The C1–C2 π bond order in acrolein from energy bounds alone

Acrolein, C₃H₄O, is the planar all-trans zigzag CH₂–CH–CH–O, numbered 1 to 4 in that order. Its chain bonds lie in the yz plane at ±30° to +y, with the even atoms towards +z, and all its angles are 120°. It has C1–C2 = 1.34, C2–C3 = 1.48, C3–O4 = 1.22 and C–H = 1.09 Å. Ĥ is the Coulomb Hamiltonian of 4 π electrons (26 more are frozen) in 4 orbitals: π₁² π₂² of Hartree–Fock (RHF) in cc-pVDZ, and the 2 virtual π combinations closest to the STO-3G space. Its rounded integrals define a finite-basis problem, not the continuum one. Energies are in mEh, with totals counted from E(RHF) = −190.776 Eh. The Fock levels are π₁ −534 (50% on O4), π₂ −393 (43% on C1), π₃ 175 (34% on C1) and π₄ 351 (37% on C2). Percentages are uncertified weights of orbitals on atoms and, below, of vectors in excitations i → a of the RHF determinant (only the largest are listed).

ψ is the lowest of 20 ¹A′ states (in Cs), and A is the C1–C2 π bond order, ½(u†v + v†u) summed over spin, for their atomic p_x orbitals u and v. Operators are projected on these states. Atomic orbitals are the valence STO-3G functions, projected on the active orbitals and Löwdin-orthogonalized. Enclose ⟨A⟩ in ψ from the concavity of the lowest energy of Ĥ + λA, using a sharp floor under the second level and these trial states, found anew at each λ in fixed orbitals: Ritz vectors in the Hartree–Fock determinant's Krylov spaces. Bounds are rounded outwards. Widths are taken from the printed bounds; other table entries, intermediate steps and diagnostics use unrounded values.

As exceptions, the worked example's bounds on ⟨A⟩, its δ, each λ* and ratios quoted in the text come from the printed numbers. The Ritz bound U is rounded up, and Temple's L down.

Shell by shell, RHF gives 2×0.0557 (π₁) + 2×0.4212 (π₂) ≈ 0.954. A's spectrum lies between A₋ = −1 and A₊ = 1. With ψ as a trial state, the lowest ¹A′ level of Ĥ + λ(A − 0.95) obeys E₀(λ) ≤ E₀(0) + λ(⟨A⟩ − 0.95). So ⟨A⟩ is enclosed by a Ritz bound U ≥ E₀(0) and Temple's L = E − σ²/(β − E) ≤ E₀(±λ), where E and σ are a trial state's mean energy and spread. β is the second level (at λ = 0, 21% π₁ → π₃) rounded down, and is proved by an untimed Cholesky factorization after lifting the lowest state. λ is in mEh.

Krylov 4 (4 functions) has U = −54.516. At λ = 50, L = −57.9354 − 11.413²/(280 + 57.9354) ≈ −58.321, so ⟨A⟩ ≥ 0.95 + (−58.321 + 54.516)/50 ≈ 0.873. At λ = −50, L = −52.1325 − 11.033²/(357 + 52.1325) ≈ −52.431, so ⟨A⟩ ≤ 0.95 + (−54.516 + 52.431)/50 ≈ 0.909.
λ | E | σ | β | L | ⟨A⟩
−200 | −48.903 | 13.4 | 431 | −49.275 | ≤ 0.924
−100 | −50.517 | 11.6 | 391 | −50.823 | ≤ 0.914
−50 | −52.132 | 11.0 | 357 | −52.431 | ≤ 0.909
−20 | −53.456 | 10.8 | 335 | −53.759 | ≤ 0.913
−10 | −53.967 | 10.8 | 327 | −54.275 | ≤ 0.926
0 | −54.516 | 10.8 | 319 | −54.831 | –
10 | −55.107 | 10.9 | 312 | −55.430 | ≥ 0.858
20 | −55.741 | 11.0 | 304 | −56.075 | ≥ 0.872
50 | −57.935 | 11.4 | 280 | −58.321 | ≥ 0.873
100 | −62.800 | 13.1 | 238 | −63.373 | ≥ 0.861
200 | −80.008 | 21.2 | 152 | −81.938 | ≥ 0.812

Summed over excited states, the uncertified curvature −E₀″(0) is χ = 2×0.122²/375 (21% π₁ → π₃) + 2×0.175²/666 (43% π₂² → π₃²) + 2×0.228²/736 (22% π₁ π₂ → π₃²) + 2×0.145²/874 (32% π₂² → π₃ π₄) + … ≈ 0.000419. If the uncertainty δ = U − L(0) = 0.315 and χ stayed constant, ±λ would give a width of 2δ/λ + χλ, which is least, 0.032, at λ* = √(0.630/0.000419) ≈ 39. Of the actual 0.036, rounding aside, about 62% comes from curvature, 21% from the errors of L and the rest from the error of U. Upper bounds E cannot replace L: doing so at λ = ±1 would claim [0.89284, 0.89325], and miss the true 0.89268.

For each trial space, trying round λ in a range set by λ*, the excitation gap and A's spread, and with the width in units of 0.0612, the distance from RHF's 0.9539 to the uncertified true 0.8927:
trial | dimension | ms each | δ | λ* | best λ tried | lower | upper | width
RHF | 1 | <0.1 | 140 | 820 | 200, −1000 | −0.6 | A₊ | 26
Krylov 2 | 2 | 0.3 | 12 | 240 | 100, −200 | 0.67 | 0.97 | 4.9
Krylov 4 | 4 | 0.6 | 0.32 | 39 | ±50 | 0.873 | 0.909 | 0.59
Krylov 6 | 6 | 0.8 | 0.014 | 8.2 | ±10 | 0.8890 | 0.8960 | 0.11
Krylov 8 | 8 | 1 | 7.3×10⁻⁵ | 0.59 | ±0.5 | 0.89242 | 0.89293 | 0.0083

From Krylov 4 to Krylov 8, δ shrinks 4400-fold and the width 71-fold. The RHF value, 0.953886, is first excluded by Krylov 4, and Krylov 8 proves that correlation in this space lowers ⟨A⟩ by 0.06095 to 0.06147. Of the uncertified shift, −0.0612, changes of occupation (chiefly π₁ −0.062, π₂ −0.079, π₃ +0.091 and π₄ +0.050) supply −0.0689. The other 0.0077 is off-diagonal, A_pq times the density matrix, with its largest terms from π₂–π₃ (2×0.0684×0.0443 ≈ 0.0061), π₁–π₃ (2×0.0565×(−0.0310) ≈ −0.0035) and π₁–π₂ (2×0.159×0.0103 ≈ 0.0033).

Varying C3–O4, with new orbitals but λ kept near its best value above, Krylov 8 gives:
C3–O4 | RHF value | β − U | δ | λ | lower | upper
1.10 Å | 0.962 | 428 | 5.7×10⁻⁵ | ±0.5 | 0.89967 | 0.90010
1.22 Å | 0.954 | 374 | 7.3×10⁻⁵ | ±0.5 | 0.89242 | 0.89293
1.30 Å | 0.948 | 338 | 0.00021 | ±1 | 0.88694 | 0.88781
1.50 Å | 0.931 | 272 | 0.0014 | ±2 | 0.8719 | 0.8744

So ⟨A⟩ falls at each step from 1.10 Å to 1.50 Å.